Proving Temple's hypothesis for ¹A₁′, ³E′ and ¹E′ in He₃⁴⁺ beside a charge −1 (centred triangle, R = 1.25 bohr)

Two electrons move in the continuum around fixed point charges: He(1), He(2) and He(3) form an equilateral triangle, at a distance R from X at its centre, where R = 1.25. In atomic units Ĥ = h₁ + h₂ + 1/r₁₂, with h = −∇²/2 + 1/r_X − 2/r_He(1) − 2/r_He(2) − 2/r_He(3). Energies omit the Coulomb energy among the centres, −3·2/1.25 + 3·4/2.165 ≈ 0.743. The point group is D3h, with X at (0, 0, 0), He(1) at (1.25, 0, 0), He(2) at (−0.63, 1.08, 0) and He(3) at (−0.63, −1.08, 0). In each of the sectors ¹A₁′ (totally symmetric), ³E′ (transforming like x) and ¹E′, the levels are E₀ ≤ E₁ ≤ …, with each multiplet counted once. How much repulsion must a bound on E₁ keep for Temple's inequality to bound E₀?

Bounds are rounded outwards (lower ones and ρ down, upper ones up). Gaps and widths come from the printed numbers, and the gaps are rounded up.

For a normalized ψ of K symmetrized correlated Gaussians, λ = ⟨Ĥ⟩ is an upper bound and r = (Ĥ − λ)ψ is the residual. If λ < ρ ≤ E₁, then (Ĥ − E₀)(Ĥ − ρ) ≥ 0, which gives Temple's E₀ ≥ λ − ‖r‖²/(ρ − λ). Even with half its kinetic energy, h is certified to stay above −6.2. So with T the electrons' kinetic energy and any s > 0, Ĥ + c ≥ (T + s)/2 for c = 12.4 + s/2. Dividing the product by Ĥ + c discounts the residual's short wavelengths, and gives the weighted bound E₀ ≥ λ − μ(ρ + c)/(ρ − λ) for a certified μ ≥ 2⟨r|(T + s)⁻¹|r⟩. Both norms are rounded up far enough to cover the rounding of λ.

The states of h below −0.63 are counted by the eigenvalues above 1 of its Birman–Schwinger kernel. Expanding that in 2024 Sturmians, with a bound on the rest, shows that eigenvalue number 29 is at most 0.956, so there are only 28: 6×a₁′ + 6×e′ + 3×a₂″ + 3×e″ + a₂′. Gaussian orbitals |i⟩ approximate those, and a₂″ + 2×a₁′ + a₂′ + 2×e′ + e″ more, marked °, allow for correlation. Bounds on their residuals prove h ≥ Σ eᵢ|i⟩⟨i| − 0.63(1 − P), where P projects on all 38. These are the main ones used below, with their radius about the centre of |charge|, their mean inverse distance from each kind of centre (which shows where they sit) and their e:

orbital | √⟨r²⟩ | ⟨1/r_X⟩ | ⟨1/r_He(1)⟩ | e
1a₁′ | 1.43 | 0.85 | 0.95 | −3.2647
1e′ | 1.54 | 0.74 | 1.00 | −2.9283
2e′ | 2.34 | 0.51 | 0.52 | −1.4621
2a₁′ | 3.0 | 0.45 | 0.43 | −1.3637
3a₁′ | 2.3 | 0.58 | 0.53 | −1.2705
3e′ | 3.3 | 0.38 | 0.40 | −1.1565
4e′ | 4.5 | 0.29 | 0.30 | −0.8015
7e′° | 3.3 | 0.55 | 0.61 | −0.3374
8e′° | 3.5 | 0.54 | 0.73 | −0.1474

Without repulsion a configuration has its bare energy, the sum of its e. A state with an electron outside P is only known to lie above −3.2647 − 0.63 = −3.8947, a ceiling on every bound from these orbitals. Bazley's projection restores part of the repulsion: by Cauchy–Schwarz, 1/r₁₂ is at least the operator that is (Q r₁₂ Q)⁻¹ on a set Q of configurations and 0 elsewhere, so that replacement lowers every level. A bound is set either by an eigenvalue of the matrix inside Q or by something left outside. Q starts from the lowest two configurations. Each later step adds the lowest one outside if that holds the bound down, and otherwise the one that gains most at that step. The first few give a certificate: with their bare energies D on a diagonal and a rounded matrix M ≥ Q r₁₂ Q, completing squares in D + M⁻¹ − x leaves as many negative ones as there are eigenvalues below x. That is done with the exact M⁻¹ and shown rounded, without terms under 0.0005, and rounding M and x can leave it a little below the table's row for the same configurations. The conclusions use each table's last row, and not these short certificates. Each table also shows how far below λ the two bounds on E₀ fall with that ρ, rounded up.

¹A₁′ has 8·9/2 (a₁′⊗a₁′) + 8·9/2 (e′⊗e′) + 4·5/2 (a₂″⊗a₂″) + 4·5/2 (e″⊗e″) + 2·3/2 (a₂′⊗a₂′) = 95 configurations. With K = 256 (140 s), λ = −5.93895557, ‖r‖² = 0.0622, s = 2, c = 13.4 and μ = 8.43×10⁻⁷.

added to Q | its bare energy | ρ set by | ρ | ρ − λ | Temple gap | weighted gap
nothing |  | (1e′)² | −5.857 | 0.08195557 | 0.759 | 0.00007759
(1a₁′)² | −3.2647 − 3.2647 = −6.5294 | (1e′)² | −5.857 | 0.08195557 | 0.759 | 0.00007759
(1e′)² | −2.9283 − 2.9283 = −5.8566 | Q's matrix | −5.052 | 0.88695557 | 0.0702 | 0.00000794
1e′ 2e′ | −2.9283 − 1.4621 = −4.3904 | Q's matrix | −5.042 | 0.89695557 | 0.0694 | 0.00000786
1e′ 3e′ | −2.9283 − 1.1565 = −4.0848 | Q's matrix | −5.032 | 0.90695557 | 0.0686 | 0.00000778
1e′ 8e′° | −2.9283 − 0.1474 = −3.0757 | Q's matrix | −5.025 | 0.91395557 | 0.0681 | 0.00000773
1a₁′ 3a₁′ | −3.2647 − 1.2705 = −4.5352 | Q's matrix | −5.018 | 0.92095557 | 0.0676 | 0.00000768
all 95 |  | Q's matrix | −4.943 | 0.99595557 | 0.0625 | 0.00000716

Dropping the repulsion already gives ρ > λ. For the first three, with x = −5.043:

rows of M | rows of M⁻¹, to four decimals | diagonal of D + M⁻¹ − x
1.850  −0.626  0.111 | 0.6245  0.2488  0.0046 | −0.8619
−0.626  1.577  −0.331 | 0.2488  0.7491  0.0771 | −0.0645
0.111  −0.331  2.858 | 0.0046  0.0771  0.3586 | 1.0112

The quadratic form is about 1.011(v₃ + 0.005v₁ + 0.076v₂)² − 0.862(v₁ − 0.288v₂)² + 0.0012v₂². Outside Q nothing is below 1a₁′ 2a₁′ at −4.6284, so E₁ ≥ −5.043, against the table's −5.042.

³E′ has 8·8 (a₁′⊗e′) + 8·7/2 (e′⊗e′) + 8·2 (e′⊗a₂′) + 4·4 (a₂″⊗e″) + 4·3/2 (e″⊗e″) = 130 configurations. With K = 128 (38 s), λ = −5.7401628, ‖r‖² = 0.153, s = 5, c = 14.9 and μ = 1.23×10⁻⁵.

added to Q | its bare energy | ρ set by | ρ | ρ − λ | Temple gap | weighted gap
nothing |  | 1a₁′ 2e′ | −4.727 | 1.0131628 | 0.152 | 0.0001236
1a₁′ 1e′ | −3.2647 − 2.9283 = −6.1930 | 1a₁′ 2e′ | −4.727 | 1.0131628 | 0.152 | 0.0001236
1a₁′ 2e′ | −3.2647 − 1.4621 = −4.7268 | 1a₁′ 3e′ | −4.422 | 1.3181628 | 0.117 | 0.0000978
1a₁′ 3e′ | −3.2647 − 1.1565 = −4.4212 | 1e′ 2e′ | −4.391 | 1.3491628 | 0.114 | 0.0000959
1e′ 2e′ | −2.9283 − 1.4621 = −4.3904 | Q's matrix | −4.340 | 1.4001628 | 0.110 | 0.0000928
1a₁′ 4e′ | −3.2647 − 0.8015 = −4.0662 | Q's matrix | −4.335 | 1.4051628 | 0.109 | 0.0000925
1a₁′ 7e′° | −3.2647 − 0.3374 = −3.6021 | Q's matrix | −4.331 | 1.4091628 | 0.109 | 0.0000923
all 130 |  | Q's matrix | −4.318 | 1.4221628 | 0.108 | 0.0000916

Dropping the repulsion already gives ρ > λ. For the first three, with x = −4.341:

rows of M | rows of M⁻¹, to four decimals | diagonal of D + M⁻¹ − x
2.37  −0.10  −0.23 | 0.4253  0.0146  0.0281 | −1.4267
−0.10  2.59  0.17 | 0.0146  0.3879  −0.0185 | 0.0021
−0.23  0.17  3.39 | 0.0281  −0.0185  0.2978 | 0.2176

The quadratic form is about −1.427(v₁ − 0.010v₂ − 0.020v₃)² + 0.218(v₃ − 0.083v₂)² + 0.0007v₂². Outside Q nothing is below 1e′ 2e′ at −4.3904, so E₁ ≥ −4.3904.

¹E′ has 8·8 (a₁′⊗e′) + 8·9/2 (e′⊗e′) + 8·2 (e′⊗a₂′) + 4·4 (a₂″⊗e″) + 4·5/2 (e″⊗e″) = 142 configurations. With K = 256 (150 s), λ = −5.5556700, ‖r‖² = 0.0683, s = 2, c = 13.4 and μ = 3.09×10⁻⁶.

added to Q | its bare energy | ρ set by | ρ | ρ − λ | Temple gap | weighted gap
nothing |  | (1e′)² | −5.857 | −0.3013300 | no bound | no bound
1a₁′ 1e′ | −3.2647 − 2.9283 = −6.1930 | Q's matrix | −5.517 | 0.0386700 | 1.77 | 0.0006300
(1e′)² | −2.9283 − 2.9283 = −5.8566 | Q's matrix | −5.112 | 0.4436700 | 0.154 | 0.0000578
1e′ 3a₁′ | −2.9283 − 1.2705 = −4.1988 | Q's matrix | −5.104 | 0.4516700 | 0.152 | 0.0000568
1e′ 2e′ | −2.9283 − 1.4621 = −4.3904 | Q's matrix | −5.098 | 0.4576700 | 0.150 | 0.0000561
1e′ 3e′ | −2.9283 − 1.1565 = −4.0848 | Q's matrix | −5.093 | 0.4626700 | 0.148 | 0.0000555
1a₁′ 2e′ | −3.2647 − 1.4621 = −4.7268 | Q's matrix | −5.088 | 0.4676700 | 0.147 | 0.0000550
all 142 |  | Q's matrix | −5.013 | 0.5426700 | 0.126 | 0.0000478

In this order it takes one configuration to lift ρ above λ. For the first three, with x = −5.106:

rows of M | rows of M⁻¹, to four decimals | diagonal of D + M⁻¹ − x
1.478  −0.595  −0.072 | 0.7736  0.2361  0.0409 | −0.3134
−0.595  1.985  −0.203 | 0.2361  0.5800  0.0532 | −0.1706
−0.072  −0.203  2.532 | 0.0409  0.0532  0.4004 | 1.3076

The quadratic form is about 1.308(v₃ + 0.031v₁ + 0.041v₂)² − 0.315(v₁ − 0.745v₂)² + 0.0018v₂². Outside Q nothing is below 1a₁′ 2e′ at −4.7268, so E₁ ≥ −5.106, against the table's −5.104.

Below, E₀ is enclosed by λ and the smallest gap. Separate Ritz calculations bound E₁ from above. The width of E₀'s enclosure is given relative to the ionization energy (the ion's ground energy, from a separate trial function, less this level's upper bound: −3.264 + 5.938 = 2.674 for ¹A₁′, −3.264 + 5.740 = 2.476 for ³E′, −3.264 + 5.555 = 2.291 for ¹E′).

sector | leading configurations of E₀ → E₁ (uncertified) | E₀ | width | E₁ | E₁ − E₀
¹A₁′ | (1a₁′)² (89%) → (1e′)² (83%) | [−5.93896273, −5.93895557] | 0.00027% | [−4.943, −4.853] | [0.995, 1.086]
³E′ | 1a₁′ 1e′ (over 99%) → 1a₁′ 2e′ (92%) | [−5.7402544, −5.7401628] | 0.0037% | [−4.318, −4.307] | [1.422, 1.434]
¹E′ | 1a₁′ 1e′ (56%) → (1e′)² (53%) | [−5.5557178, −5.5556700] | 0.0021% | [−5.013, −4.932] | [0.542, 0.624]

The second Ritz value of ψ's Gaussians, −4.161 in ³E′, is above E₁ and would be a false ρ. The lowest triplet is ³E′, as the same methods give ³A₂′ ≥ −5.4155, ³A₂″ ≥ −4.5061, ³A₁′ ≥ −4.2890 and at least −4.1851 in every other sector.